Bounds on Li₂He⁶⁺ (isosceles triangle with apex angle 90°, R = 1 bohr) carried over from other molecules

Two electrons move in the continuum around fixed nuclei: Li(1) and Li(2) are each a distance R from He, at an angle of 90°, where R = 1. In atomic units Ĥ = h₁ + h₂ + 1/r₁₂, with h = −∇²/2 − 3/r_Li(1) − 2/r_He − 3/r_Li(2). Energies omit the nuclear repulsion, 2·6/1 + 9/1.4142 ≈ 18.364. The point group is C2v, with Li(1) at (0, 0.71, −0.18), He at (0, 0, 0.53) and Li(2) at (0, −0.71, −0.18). How well do certified results for other charges and sizes bound the energy E of its lowest singlet and triplet, with no new integral?

Bounds are rounded outwards (lower ones down, upper ones up), with L/κ and its weighted sum rounded down and the cost of missing charge up. Percentages come from the printed numbers.

Let another molecule have the certified lower bound L, and fit on some of these centres when enlarged κ times. Scaling gives κT − ΣZ/r + 1/r₁₂ ≥ L/κ with its charges Z, where T is the kinetic energy. Averaging over equivalent placings shares those charges out. From a library of solved molecules of comparable charge and size, a linear program picks some, with weights w that use no more repulsion than Ĥ has (Σw ≤ 1), and leave a share t = 1 − Σwκ ≥ 0 of T. If charges totalling z are missing once w is rounded down, they and tT are bounded like a hydrogenic atom, which costs z²/t for singlets and 5z²/(8t) for triplets. Then E is at least Σ wL/κ less that cost. Each row names a molecule, its charges and the centres that it is put on, and κ is the first two centres' distance here over that in the molecule (rounded up if irrational).

singlets of diatomics | L | κ | Z at Li(1) | Z at He | L/κ | w
Li₂⁴⁺ (3, 3) on Li(1), He | −13.512 | 1/1.25 = 0.8 | 1.5 | 3 | −16.890 | 0.1
Be₂⁶⁺ (4, 4) on Li(1), Li(2) | −20.757 | 1.414214/1.5 ≈ 0.94281 | 4 | 0 | −22.017 | 0.374
Be₂⁶⁺ (4, 4) on Li(1), He | −23.854 | 1/1 = 1 | 2 | 4 | −23.854 | 0.424
B₂⁸⁺ (5, 5) on Li(1), Li(2) | −34.558 | 1.414214/1 ≈ 1.41422 | 5 | 0 | −24.437 | 0.1
weighted sum |  | 0.99803294 | 2.994 | 1.996 | −22.4812 | 0.998

With z = 2·0.006 + 0.004 and t = 0.00196706, E ≥ −22.4812 − 0.1302 = −22.6114.

singlets of up to three centres | L | κ | Z at Li(1) | Z at He | L/κ | w
He₂H³⁺ (2, 1, 2) on Li(1), He, Li(2) | −7.726 | 1/1.25 = 0.8 | 2 | 1 | −9.658 | 5/13
He₃⁴⁺ (2, 2, 2) on Li(1), He, Li(2) | −7.594 | 1/2 = 0.5 | 2 | 2 | −15.188 | 1/13
Li₂H⁵⁺ (3, 1, 3) on Li(1), He, Li(2) | −15.051 | 1/1 = 1 | 3 | 1 | −15.051 | 1/13
Be₂Li⁹⁺ (4, 3, 4) on Li(1), He, Li(2) | −31.781 | 1/0.8 = 1.25 | 4 | 3 | −25.425 | 6/13
weighted sum |  | 1 | 3 | 2 | −17.7754 | 1

No charge is missing, so E ≥ −17.7754. From above, the library's best singlet trial function for this shape, that of Be₂Li⁹⁺ (4, 3, 4) on Li(1), He, Li(2), with κ = 1.25, has T ≤ 12.320, 1/r₁₂ ≤ 1.487 and Σ1/r ≥ 4.254 at Li(1)/Li(2) and 3.851 at He, so E ≤ 12.320/1.25² + (1.487 − 6·4.254 − 2·3.851)/1.25 ≤ −17.506.

triplets of diatomics | L | κ | Z at Li(1) | Z at He | L/κ | w
Li₂⁴⁺ (3, 3) on Li(1), He | −12.860 | 1/1.25 = 0.8 | 1.5 | 3 | −16.075 | 0.1
Be₂⁶⁺ (4, 4) on Li(1), Li(2) | −20.686 | 1.414214/1.5 ≈ 0.94281 | 4 | 0 | −21.941 | 0.374
Be₂⁶⁺ (4, 4) on Li(1), He | −22.842 | 1/1 = 1 | 2 | 4 | −22.842 | 0.424
B₂⁸⁺ (5, 5) on Li(1), Li(2) | −34.001 | 1.414214/1 ≈ 1.41422 | 5 | 0 | −24.043 | 0.1
weighted sum |  | 0.99803294 | 2.994 | 1.996 | −21.9028 | 0.998

With z = 2·0.006 + 0.004 and t = 0.00196706, E ≥ −21.9028 − 0.0814 = −21.9842.

triplets of up to three centres | L | κ | Z at Li(1) | Z at He | L/κ | w
He₂H³⁺ (2, 1, 2) on Li(1), He, Li(2) | −7.274 | 1/1.25 = 0.8 | 2 | 1 | −9.093 | 1/3
Li₂H⁵⁺ (3, 1, 3) on Li(1), He, Li(2) | −14.547 | 1/1 = 1 | 3 | 1 | −14.547 | 1/15
Be₂Li⁹⁺ (4, 3, 4) on Li(1), He, Li(2) | −30.386 | 1/0.8 = 1.25 | 4 | 3 | −24.309 | 8/15
weighted sum |  | 1 | 3 | 2 | −16.9656 | 14/15

No charge is missing, so E ≥ −16.9656. From above, the library's best triplet trial function for this shape, that of Be₂Li⁹⁺ (4, 3, 4) on Li(1), He, Li(2), with κ = 1.25, has T ≤ 16.171, 1/r₁₂ ≤ 1.020 and Σ1/r ≥ 4.751 at Li(1)/Li(2) and 3.186 at He, so E ≤ 16.171/1.25² + (1.020 − 6·4.751 − 2·3.186)/1.25 ≤ −16.736.

Solving this system directly shows the losses. In brackets is each bound's distance from the direct upper bound, relative to the ionization energy (the ion's ground energy, from a separate trial function, less this level's upper bound: −9.401 + 17.576 = 8.175 for ¹A₁, −9.401 + 16.796 = 7.395 for ³B₂):

spin | direct enclosure | direct, without electron repulsion | carried lower bounds | carried upper bound
singlet | [−17.5767189, −17.5766726] | −18.812 (15%) | −22.6114 (62%), −17.7754 (2.4%) | −17.506 (0.86%)
triplet | [−16.7969212, −16.7969034] | −17.612 (11%) | −21.9842 (70%), −16.9656 (2.3%) | −16.736 (0.82%)

The carried bounds alone put the triplet at least 0.5404 above the singlet.